A few dressed operators in place of all of T1 and T2: 8 electrons in 6 orbitals of trans-dichloroethylene with its Cl1–C2–C3–Cl4 dihedral at 180°

trans-dichloroethylene (C₂H₂Cl₂, SMILES Cl/C=C/Cl, with its heavy atoms numbered from the left), with its Cl1–C2–C3–Cl4 dihedral at 180°. It lies in the xy plane. Bond lengths in Å: C2–C3 1.32; C2–H5 1.08. We keep 8 electrons in 6 localized RHF/6-31G orbitals, and freeze the other 40. Filled in the mean field: 1 = σ(C2–H5), 2 = p(Cl1), 3 = pz(Cl1), 4 = πz(C2–C3). Empty: 5 = πz*(C2–C3), 6 = σ*(C2–H5).

H = Σ h_pq E_pq + ½ Σ (pq|rs)(E_pq E_rs − δ_qr E_ps), where E_pq = a_p†a_q + b_p†b_q, and a and b annihilate up and down electrons. Our bounds are for this finite model, defined by these rounded integrals, with h_pq = h_qp, (pq|rs) = (qp|rs) = (rs|pq) and all others zero. Repulsion integrals under 2 were replaced by their mean field. All energies are in millihartree.
h11 = −3164, h22 = −2864, h33 = −2854, h44 = −2582, h55 = −2313, h66 = −2205, h12 = 56, h16 = −273, h26 = −1, h34 = −117, h35 = 30, h45 = −371
(11|11) = 702, (11|22) = 244, (11|33) = 240, (11|44) = 381, (11|55) = 398, (11|66) = 648, (22|22) = 528, (22|33) = 467, (22|44) = 229, (22|55) = 237, (22|66) = 239, (33|33) = 521, (33|44) = 233, (33|55) = 243, (33|66) = 235, (44|44) = 465, (44|55) = 466, (44|66) = 370, (55|55) = 487, (55|66) = 386, (66|66) = 651
(12|12) = 2, (14|14) = 21, (15|15) = 28, (16|16) = 158, (23|23) = 29, (26|26) = 4, (34|34) = 4, (35|35) = 14, (45|45) = 141, (46|46) = 13, (56|56) = 18
(11|12) = 10, (11|16) = 14, (11|26) = −20, (11|34) = 16, (11|35) = 22, (11|45) = 119, (22|12) = −7, (22|16) = 29, (22|26) = 20, (22|34) = 7, (22|35) = −39, (22|45) = 38, (33|12) = −7, (33|16) = 31, (33|26) = 16, (33|34) = 7, (33|35) = −47, (33|45) = 40, (44|16) = 77, (44|26) = −8, (44|35) = 35, (55|16) = 87, (55|26) = −8, (55|35) = 36, (66|12) = 10, (66|16) = −15, (66|26) = −21, (66|34) = 15, (66|35) = 21, (66|45) = 110
(12|16) = −8, (13|14) = 3, (13|15) = 3, (13|46) = 2, (13|56) = 2, (14|15) = 24, (14|46) = 14, (14|56) = 17, (15|36) = 2, (15|46) = 16, (15|56) = 20, (16|26) = 7, (16|34) = 5, (16|35) = 7, (16|45) = 39, (23|25) = −5, (23|36) = 2, (26|35) = −4, (26|45) = −2, (34|45) = 21, (35|45) = −7, (36|56) = 2, (46|56) = 15

Can we bound the energy E of the lowest singlet to within 0.1 with a few well-chosen sums of cubic operators? The variational 2-RDM (two-electron reduced density matrix) lower bound, or bootstrap, is a semidefinite program. Its unknowns are the one- and two-body moments (expectation values), and it minimizes ⟨H⟩ under conditions that the true state meets. The moments that it finds, the minimizer, need not be those of any state. They can be taken real, and averaged over spin rotations and the changes of orbitals' signs that leave H unchanged. We start with the sum rules ⟨N⟩ = 8, ⟨E_pq N⟩ = 8⟨E_pq⟩ and ⟨S²⟩ = 0, and with ⟨O†O⟩ ≥ 0 for every O that removes two electrons (the P condition), adds two (Q) or moves one (G). The three-index conditions T1 and T2 are large, so we impose them only on a few chosen operators, such as eigenvectors of their matrices at the current minimizer. Each can give a separate inequality, or a row of a small matrix, which covers their combinations too. At each step we try further conditions, shortlist them by their results, and from that list keep the cheapest that meets the target, or else the cheapest that gains at least three quarters as much as the best.

For orbital 1, say, α1 = a1†a1, β1 = b1†b1, α1′ = 1 − α1, n1 = E11, m1 = 2 − n1, S1 is its spin, and d1 projects on double occupation. A configuration lists the number of electrons in each orbital. The upper bound comes from a trial state, here the lowest singlet eigenvector, at −13694.760. Its main configurations, with their weights rounded down, are 222200 94.8%, 222020 3.9%, 022202 0.71%, 122111 0.21%, 221120 0.11%, 022022 0.03%. Numbers are computed in floating point unless they are called proved. Proved bounds are rounded outwards. Unproved energies and gains can be off by 1 in their last digit, as we round them so that they add up. Working uses the printed numbers, an expectation value given without working uses the unrounded moments, and a 0 may be a small number rounded.

Step 1. P, Q and G give −13696.476, which leaves a gap of 1.716. We show a few of the moments, rounded, in units of 10⁻⁴. We mostly pick ones that differ a lot from the trial state's, or that a test below depends on.
moment | meaning | trial state | minimizer
m1m4 | holes in σ(C2–H5) times holes in πz(C2–C3) | 36 | 100
m1n5 | holes in σ(C2–H5) times electrons in πz*(C2–C3) | 45 | 104
m1n6 | holes in σ(C2–H5) times electrons in σ*(C2–H5) | 326 | 376
m4n6 | holes in πz(C2–C3) times electrons in σ*(C2–H5) | 37 | 100
n5n6 | electrons in πz*(C2–C3) times electrons in σ*(C2–H5) | 37 | 104
E54² | a pair from πz(C2–C3) to πz*(C2–C3) | −3923 | −3985
E61² | a pair from σ(C2–H5) to σ*(C2–H5) | −1729 | −1849
Against the trial state, the minimizer changes the terms of H that move no electrons by +1.99. Among the others, it saves most on moving a pair from σ(C2–H5) to σ*(C2–H5) (−1.88), then a pair from πz(C2–C3) to πz*(C2–C3) (−0.88), then two electrons from σ(C2–H5) and πz(C2–C3) to πz*(C2–C3) and σ*(C2–H5) (−0.71).
With K = n5 + n6 electrons excited, ⟨K(K − 1)⟩/⟨K⟩ would be 1 for double excitations alone. It is 1.03 in the trial state and 1.19 in the minimizer, whose excitations come in larger bunches.

Erdahl's T1 condition is ⟨O†O + OO†⟩ ≥ 0 for any sum O of products of three annihilators. The three-body terms cancel. T2 is like T1, but for products of a creator followed by two annihilators.
We count one eigenvector for each spin multiplet, and mark the quartets with a star. T1's lowest eigenvalues are −25, −25, −24, −24, −8.9, −8.0, −7.7, −7.1, −1.5, −0.7. T2's lowest eigenvalues are −45, −44, −43, −41, −33, −32, −31, −31, −25, −25. The lowest eigenvector of T2 begins 0.53 a5†a6b5 − 0.33 a4†b5a1 − 0.32 b4†b5b1 + 0.28 b5†b6b5 − 0.26 a4†b4a1. These terms carry 64% of its weight, and on their own give ⟨O†O + OO†⟩ = 54, so the small terms are what makes it negative.

To find the numbered tests, we scan thousands of simple three-index inequalities at the minimizer, and pick a few that it breaks, favouring short ones with a large estimated gain.

(1) This tests the amplitude for moving two electrons from σ(C2–H5) and πz*(C2–C3) to πz(C2–C3) and σ*(C2–H5) with the T2 operators u = a4†a1a6, v = b1†b4a6 and w = b5†a6b6, writing (u,v) for ⟨u†v + vu†⟩.
(u,u) = ⟨α1α4′α6 + α1′α4α6′⟩ = ⟨½ m1 − ¼ m1m4 − ¼ m1n6 + ¼ m4n6 − ⅓ S1·S4 + ⅓ S1·S6 − ⅓ S4·S6⟩ = ½(191) − ¼(100) − ¼(376) + ¼(100) − ⅓(−4) + ⅓(−4) − ⅓(3) = 0.5
(v,v) = ⟨β1′β4α6 + β1β4′α6′⟩ = ⟨½ m4 − ¼ m1m4 + ¼ m1n6 − ¼ m4n6 − ⅓ S1·S4 + ⅓ S1·S6 − ⅓ S4·S6⟩ = ½(856) − ¼(100) + ¼(376) − ¼(100) − ⅓(−4) + ⅓(−4) − ⅓(3) = 471
(w,w) = ⟨β5′α6β6 + β5α6′β6′⟩ = ⟨½ n5 + d6 − ½ n5n6⟩ = ½(873) + 93 − ½(104) = 477.5
(u,v) = ⟨a4†b4†b1a1⟩ = ⟨½ E41²⟩ = ½(78) = 39
(u,w) = ⟨−a4†b6†b5a1⟩ = ⟨−⅓ E41E65 − ⅙ E61E45⟩ = −⅓(−311) − ⅙(184) = 73
(v,w) = ⟨−b1†b6†b5b4⟩ = ⟨−⅙ E14E65 + ⅙ E64E15⟩ = −⅙(−4) + ⅙(−4) = 0
For O = 8u − v − w, (O,O) = 64(0.5) + 471 + 477.5 − 16(39) − 16(73) + 2(0) = −811.5, which is impossible. The trial state gives 211. Mixing in 811.5/1022.5 ≈ 79% of the trial state would repair it, so alone it can close at most that much of the gap.

T2′ extends T2 by letting each of its two squares add its own single annihilators, on any of the same orbitals, to O. Three sets in braces give the orbitals for each of O's three factors. Eigenvectors halfway to the trial state are taken at the mean of its moments and the minimizer's. Hastings's perturbative operators are [T, a_p] for empty p and [T†, a_p] for filled p, where T = ½ Σ (pi|qj) E_pi E_qj/(ε_i + ε_j − ε_p − ε_q), over filled i, j and empty p, q, has the double excitations of first-order perturbation theory, and ε is the diagonal of the Fock matrix.
A condition's cost is its number of Lagrange multipliers: one for an equation or inequality, and r(r + 1)/2 for each spin block with r rows, which makes 2034 for P, Q and G. Its gain is the rise in the bound when we add it and solve again.
To search for good orbitals for a type of condition, we estimate the gains of many choices, solve with up to three of the most promising, and list the best. Other candidates may just take the orbitals of a numbered test. In all we solve with 14 conditions, and list 12.
condition | cost | gain
lowest T1 eigenvector | 1 | 0.826
lowest T2 eigenvector | 1 | 1.021
(1) alone | 1 | 0.862
8 lowest T1 eigenvectors as separate inequalities | 8 | 1.089
8 lowest T2 eigenvectors as separate inequalities | 8 | 1.131
16 lowest T2 eigenvectors as separate inequalities | 16 | 1.153
8 lowest T1 eigenvectors as one matrix | 36 | 1.160
8 lowest T1 eigenvectors halfway to the trial state as one matrix | 36 | 1.295
8 lowest T2 eigenvectors as one matrix | 36 | 1.167
T1 on {4,6}{1,5,6}{1,5,6} | 130 | 1.163
T2′ on the commutators [H, a_p] | 171 | 0.000
T2′ on the perturbative operators | 171 | 0.379
We keep the lowest T2 eigenvector, and the gap falls to 0.695.

Step 2.
moment | meaning | trial state | minimizer
m1n6 | holes in σ(C2–H5) times electrons in σ*(C2–H5) | 326 | 340
n5n6 | electrons in πz*(C2–C3) times electrons in σ*(C2–H5) | 37 | 56
S1·S4 | spin correlation of σ(C2–H5) and πz(C2–C3) | −15 | −10
E41² | a pair from σ(C2–H5) to πz(C2–C3) | 65 | 104
E51² | a pair from σ(C2–H5) to πz*(C2–C3) | −281 | −466

T1's lowest eigenvalues are −10, −9.8, −9.2, −7.6, −3.9, −2.7, −2.1, −0.8, −0.3, −0.2. T2's lowest eigenvalues are −18, −17, −15, −15, −13, −13, −11*, −11, −9.9*, −9.7. The lowest eigenvector of T2 begins 0.41 b4†b6b1 − 0.38 a5†a6b1 + 0.32 a1†a4b1 + 0.28 a4†a6b1 + 0.25 a5†b6a1. These terms carry 56% of its weight, and on their own give ⟨O†O + OO†⟩ = 2.

(2) This tests the amplitude for moving a pair from σ(C2–H5) to πz(C2–C3) with the T2 operators u = b4†a1b6, v = b4†b1a6 and w = b1†a4b6.
(u,u) = ⟨α1β4′β6 + α1′β4β6′⟩ = ⟨½ m1 − ¼ m1m4 − ¼ m1n6 + ¼ m4n6 + ⅓ S1·S4 − ⅓ S1·S6 − ⅓ S4·S6⟩ = ½(182) − ¼(48) − ¼(340) + ¼(45) + ⅓(−10) − ⅓(−5) − ⅓(5) ≈ 1.9
(v,v) = ⟨β1β4′α6 + β1′β4α6′⟩ = ⟨½ m1 − ¼ m1m4 − ¼ m1n6 + ¼ m4n6 − ⅓ S1·S4 − ⅓ S1·S6 + ⅓ S4·S6⟩ = ½(182) − ¼(48) − ¼(340) + ¼(45) − ⅓(−10) − ⅓(−5) + ⅓(5) ≈ 11.9
(w,w) = ⟨β1′α4β6 + β1α4′β6′⟩ = ⟨½ m4 − ¼ m1m4 + ¼ m1n6 − ¼ m4n6 + ⅓ S1·S4 − ⅓ S1·S6 − ⅓ S4·S6⟩ = ½(852) − ¼(48) + ¼(340) − ¼(45) + ⅓(−10) − ⅓(−5) − ⅓(5) ≈ 484
(u,v) = ⟨−a1†b6†b1a6⟩ = ⟨⅔ S1·S6⟩ = ⅔(−5) ≈ −3.3
(u,w) = ⟨−a4†b4†b1a1⟩ = ⟨−½ E41²⟩ = −½(104) = −52
(v,w) = 0
For O = 12u + 3v + w, (O,O) = 144(1.9) + 9(11.9) + 484 + 72(−3.3) + 24(−52) + 6(0) ≈ −621, which is impossible. The trial state gives 100.

We solve with 12 conditions, and list 10.
condition | cost | gain
lowest T1 eigenvector | 1 | 0.074
(2) with any coefficients | 6 | 0.133
8 lowest T1 eigenvectors as separate inequalities | 8 | 0.182
8 lowest T2 eigenvectors as separate inequalities | 8 | 0.157
8 lowest T2 eigenvectors as one matrix | 29 | 0.206
8 lowest T2 eigenvectors halfway to the trial state as one matrix | 29 | 0.243
8 lowest T1 eigenvectors as one matrix | 36 | 0.254
8 lowest T1 eigenvectors halfway to the trial state as one matrix | 36 | 0.286
8 lowest T2 eigenvectors in one matrix with those kept | 37 | 0.223
T2 on {1,4}†{6}{1,4,6} | 65 | 0.184
We keep the 8 lowest T2 eigenvectors halfway to the trial state as one matrix, and the gap falls to 0.452.

Step 3. The unit is now 10⁻⁵.
moment | meaning | trial state | minimizer
n5 | electrons in πz*(C2–C3) | 8578 | 8740
m1n6 | holes in σ(C2–H5) times electrons in σ*(C2–H5) | 3260 | 3370
S4·S6 | spin correlation of πz(C2–C3) and σ*(C2–H5) | 26 | 48
E54² | a pair from πz(C2–C3) to πz*(C2–C3) | −39226 | −39548
E61E54 | electrons from σ(C2–H5) to σ*(C2–H5) and from πz(C2–C3) to πz*(C2–C3) | −5797 | −6341

T1's lowest eigenvalues are −57, −50, −45, −44, −28, −26, −17, −16, −2.9, −2.0. T2's lowest eigenvalues are −98, −90, −85, −80, −66, −62, −58, −56, −56*, −51*. The lowest eigenvector of T2 begins 0.43 a6†b6a5 + 0.38 a5†a6b1 + 0.36 a6†b6a4 − 0.28 a6†a6b5 − 0.25 a6†a6b4. These terms carry 60% of its weight, and on their own give ⟨O†O + OO†⟩ = 201.

(3) This tests the amplitude for moving a pair from σ(C2–H5) to πz(C2–C3) with the T2 operators u = b4†a1b6, v = a4†a1a6 and w = b1†a4b6.
(u,u) = ⟨α1β4′β6 + α1′β4β6′⟩ = ⟨½ m1 − ¼ m1m4 − ¼ m1n6 + ¼ m4n6 + ⅓ S1·S4 − ⅓ S1·S6 − ⅓ S4·S6⟩ = 8
(v,v) = ⟨α1α4′α6 + α1′α4α6′⟩ = ⟨½ m1 − ¼ m1m4 − ¼ m1n6 + ¼ m4n6 − ⅓ S1·S4 + ⅓ S1·S6 − ⅓ S4·S6⟩ = 84
(w,w) = ⟨β1′α4β6 + β1α4′β6′⟩ = ⟨½ m4 − ¼ m1m4 + ¼ m1n6 − ¼ m4n6 + ⅓ S1·S4 − ⅓ S1·S6 − ⅓ S4·S6⟩ = 4884
(u,v) = ⟨a4†b6†b4a6⟩ = ⟨−⅔ S4·S6⟩ = −32
(u,w) = ⟨−a4†b4†b1a1⟩ = ⟨−½ E41²⟩ = −283
(v,w) = 0
For O = 15u + 4v + w, (O,O) = 225(8) + 16(84) + 4884 + 120(−32) + 30(−283) + 8(0) = −4302, which is impossible. The trial state gives 1783.

condition | cost | gain
lowest T2 eigenvector | 1 | 0.212
(3) with any coefficients | 6 | 0.050
8 lowest T1 eigenvectors as separate inequalities | 8 | 0.245
8 lowest T2 eigenvectors as separate inequalities | 8 | 0.249
12 lowest T1 eigenvectors as separate inequalities | 12 | 0.245
8 lowest T1 eigenvectors as one matrix | 36 | 0.265
8 lowest T1 eigenvectors halfway to the trial state as one matrix | 36 | 0.294
8 lowest T2 eigenvectors as one matrix | 36 | 0.270
8 lowest T2 eigenvectors in one matrix with those kept | 137 | 0.315
T1 on {1,6}{1,5,6}{4,5,6} | 146 | 0.230
T2′ on the commutators [H, a_p] | 171 | 0.000
T2′ on the perturbative operators | 171 | 0.000
We keep the 8 lowest T2 eigenvectors as separate inequalities, and the gap falls to 0.203.

Step 4.
moment | meaning | trial state | minimizer
m4 | holes in πz(C2–C3) | 8389 | 8577
m1n5 | holes in σ(C2–H5) times electrons in πz*(C2–C3) | 447 | 288
m1n6 | holes in σ(C2–H5) times electrons in σ*(C2–H5) | 3260 | 3306
m4n6 | holes in πz(C2–C3) times electrons in σ*(C2–H5) | 368 | 248
E54² | a pair from πz(C2–C3) to πz*(C2–C3) | −39226 | −39733
Against the trial state, the minimizer changes the terms of H that move no electrons by +0.524. Among the others, it saves most on moving a pair from πz(C2–C3) to πz*(C2–C3) (−0.715), then a pair from σ(C2–H5) to σ*(C2–H5) (−0.232).

T1's lowest eigenvalues are −18, −16, −16, −15, −13, −9.7, −9.0, −3.4, −2.1, −0.6. T2's lowest eigenvalues are −41, −36, −34, −29, −28, −27, −25, −23, −21, −20*. The lowest eigenvector of T2 begins 0.43 a4†a5b4 − 0.40 a5†b5a4 + 0.35 a5†b5a5 + 0.28 a4†b4a4 + 0.26 b4†b5b4. These terms carry 61% of its weight, and on their own give ⟨O†O + OO†⟩ = 14277.

(4) This tests the amplitude for moving a pair from σ(C2–H5) to πz(C2–C3) with the T2 operators u = b4†a1a6 and v = b1†a4a6.
(u,u) = ⟨α1β4′α6 + α1′β4α6′⟩ = ⟨½ m1 − ¼ m1m4 − ¼ m1n6 + ¼ m4n6 + ⅓ S1·S4 + ⅓ S1·S6 + ⅓ S4·S6⟩ = ½(1760) − ¼(257) − ¼(3306) + ¼(248) + ⅓(−136) + ⅓(−39) + ⅓(24) ≈ 0.9
(v,v) = ⟨β1′α4α6 + β1α4′α6′⟩ = ⟨½ m4 − ¼ m1m4 + ¼ m1n6 − ¼ m4n6 + ⅓ S1·S4 + ⅓ S1·S6 + ⅓ S4·S6⟩ = ½(8577) − ¼(257) + ¼(3306) − ¼(248) + ⅓(−136) + ⅓(−39) + ⅓(24) ≈ 4938
(u,v) = ⟨−a4†b4†b1a1⟩ = ⟨−½ E41²⟩ = −½(500) = −250
For O = 16u + v, (O,O) = 256(0.9) + 4938 + 32(−250) ≈ −2832, which is impossible. The trial state gives 220.

condition | cost | gain
lowest T1 eigenvector | 1 | 0.037
(4) with any coefficients | 3 | 0.027
8 lowest T1 eigenvectors as separate inequalities | 8 | 0.052
8 lowest T2 eigenvectors as separate inequalities | 8 | 0.059
8 lowest T1 eigenvectors as one matrix | 36 | 0.059
8 lowest T1 eigenvectors halfway to the trial state as one matrix | 36 | 0.070
8 lowest T2 eigenvectors as one matrix | 36 | 0.064
8 lowest T2 eigenvectors halfway to the trial state as one matrix | 36 | 0.078
T2 on {1,4}†{1,4}{5,6} | 172 | 0.033
8 lowest T2 eigenvectors in one matrix with those kept | 301 | 0.112
We keep the 8 lowest T2 eigenvectors in one matrix with those kept, and the gap falls to 0.091.

These four additions cost 339, and meet the target. Leaving out each addition in turn would lose 0.000, 0.000, 0.000 and 0.112. So step 2's addition, the costliest that the target can spare, could now be dropped, which would save 29 and leave a gap of 0.091. For comparison, P, Q and G would leave 0.087 with all of T1 at a cost of 2695, or 0.005 with all of T2′ at a cost of 30201.

For the conditions that we kept, the Lagrange multipliers write H as a constant plus terms with nonnegative expectation values (a sum-of-squares certificate, too long to print). Rounding them and the trial state, checking in exact arithmetic and rounding the result outwards proves −13694.851 ≤ E ≤ −13694.759.
Evaluating the certificate in the trial state shows where the remaining gap is, rounded so as to add up: 0.001 in P, 0.016 in Q, 0.037 in G and 0.037 in step 4's addition. The other conditions have under 0.001 each.